The third electron miniband of a nonpolar GaN/AlGaN superlattice with seven layers in 9.3 nm

At zero in-plane momentum, an electron's envelope u(z) has H = −(d/dz) p (d/dz) + V, with p = (38.1/m) meV nm² for a relative mass m. These model layers repeat without end:

layer | material | d (nm) | V (meV) | m
1 | Al0.5Ga0.5N | 0.5 | 850 | 0.26
2 | GaN | 2.5 | 0 | 0.2
3 | Al0.5Ga0.5N | 0.5 | 850 | 0.26
4 | GaN | 2 | 0 | 0.2
5 | Al0.5Ga0.5N | 0.8 | 850 | 0.26
6 | GaN | 2 | 0 | 0.2
7 | Al0.1Ga0.9N | 1 | 160 | 0.21

Enclose miniband 3 for all Bloch vectors, in meV.

All bounds are rounded outwards (lower ones down, upper ones up). Widths, gaps and percentages come from the printed bounds.

A free (Neumann) cut lets u jump, so it can only lower the levels. A hard (Dirichlet) one forces u = 0, and can only raise them. Neither leaves any dependence on the Bloch vector. Cutting all seven interfaces leaves boxes with levels V + p(jπ/d)², from j = 0 if free and j = 1 if hard. Here p ≈ 146.538, 190.50, 146.538, 190.50, 146.538, 190.50, 181.43 and pπ²/d² ≈ 5785.1, 300.83, 5785.1, 470.04, 2259.8, 470.04, 1790.6. Rounded outwards, the free levels start 0, 0, 0, 160 and the hard ones 301, 471, 471, 1204.

Cutting through the middles of layers 1, 3 and 5 leaves three wells.

between layers | lowest free levels ≥ | lowest hard levels ≤
1 and 3 | 97.7, 438.1 | 198.5, 797.9
3 and 5 | 141.3, 606.9 | 260.2, 1050.1
5 and 1 | 122.6, 423.0 | 165.3, 618.1

Sorted, these put miniband 3 in [141.3, 260.2] and miniband 4 above 423.0, which proves a gap between them.

Each level is certified by a count. A layer's solution with end values u and w gives ⟨H − E⟩ = a(u² + w²) − 2buw, where q = √(|E − V|/p), a = pq cot qd and b = pq/sin qd (hyperbolic if E < V). Adding these forms gives an exact Schur complement, a cyclic matrix in which neighbouring interfaces couple by −b (the last by +b if u is antiperiodic). So the levels below E number Σ ⌊qd/π⌋, over layers with E > V, plus that matrix's negative pivots (Wittrick–Williams).

By Floquet theory the bottom of miniband 3 is the third periodic level. At E = 203.7, with p and q unrounded in the later columns:

layer | E − V | q | qd | a | b
1 | −646.3 | 2.1001 | 1.050 | 393.625 | 245.423
2 | 203.7 | 1.0341 | 2.585 | −316.710 | 372.975
3 | −646.3 | 2.1001 | 1.050 | 393.625 | 245.423
4 | 203.7 | 1.0341 | 2.068 | −106.935 | 224.143
5 | −646.3 | 2.1001 | 1.680 | 329.891 | 118.829
6 | 203.7 | 1.0341 | 2.068 | −106.935 | 224.143
7 | 43.7 | 0.4908 | 0.491 | 166.622 | 188.922

From the interface before layer 1, the diagonal is 560.247, 76.915, 76.915, 286.690, 222.956, 222.956, 59.687 and the corner entry −188.922. These rounded entries have pivots 560, −30.6, 4624, 274, 39.4, −136, 2.4, of the same signs as the exact ones, so the count is 0 + 2 = 2 and the bottom is above 203.7.

The top of miniband 3 is the third antiperiodic level. At E = 215.4:

layer | E − V | q | qd | a | b
1 | −634.6 | 2.0810 | 1.041 | 391.920 | 246.187
2 | 215.4 | 1.0633 | 2.658 | −386.053 | 435.971
3 | −634.6 | 2.0810 | 1.041 | 391.920 | 246.187
4 | 215.4 | 1.0633 | 2.127 | −125.846 | 238.476
5 | −634.6 | 2.0810 | 1.665 | 327.597 | 119.695
6 | 215.4 | 1.0633 | 2.127 | −125.846 | 238.476
7 | 55.4 | 0.5526 | 0.553 | 162.575 | 191.002

From the interface before layer 1, the diagonal is 554.495, 5.867, 5.867, 266.074, 201.751, 201.751, 36.729 and the corner entry 191.002. These rounded entries have pivots 554, −103, 1843, 233, −42.1, 542, −0.42, of the same signs as the exact ones, so the count is 0 + 3 = 3 and the top is below 215.4.

Bisecting on the same count gives the levels for each choice of cut:

cut at | bottom ≥ | top ≤ | excess over the last row's width | time
every interface | 0 | 471 | 3939% | –
every barrier | 141.3 | 260.2 | 920% | 0.5 s
middle of layer 1 only | 201.1 | 220.1 | 63% | 0.1 s on average
middle of layer 2 only | 161 | 445 | 2336% | –
middle of layer 3 only | 166.0 | 235.3 | 494% | –
middle of layer 4 only | 200 | 455 | 2087% | –
middle of layer 5 only | 190.4 | 225.4 | 200% | –
middle of layer 6 only | 176 | 377 | 1624% | –
middle of layer 7 only | 203.7 | 225.4 | 86% | –
no cut | 203.73 | 215.39 | – | 94 ms

The free cut in layer 3 loses about 38 at the bottom. Adding γu² just after it and subtracting γu² just before it changes nothing in the uncut crystal, but makes the bound 193.98 at γ = 240, 203.73 at γ = 490 and 187.58 at γ = 980 meV nm. These γ are chosen from the uncut crystal's edge state, as about half, once and twice its p(du/dz)/u ≈ 489 there.

With no cut, the bottom is also at most 203.74 and the top at least 215.38, so the width lies in [11.64, 11.66]. Miniband 2 ends in [154.52, 154.53], so the gap below lies in [49.20, 49.22]. Miniband 4 starts in [455.64, 455.65], so the gap above lies in [240.25, 240.27].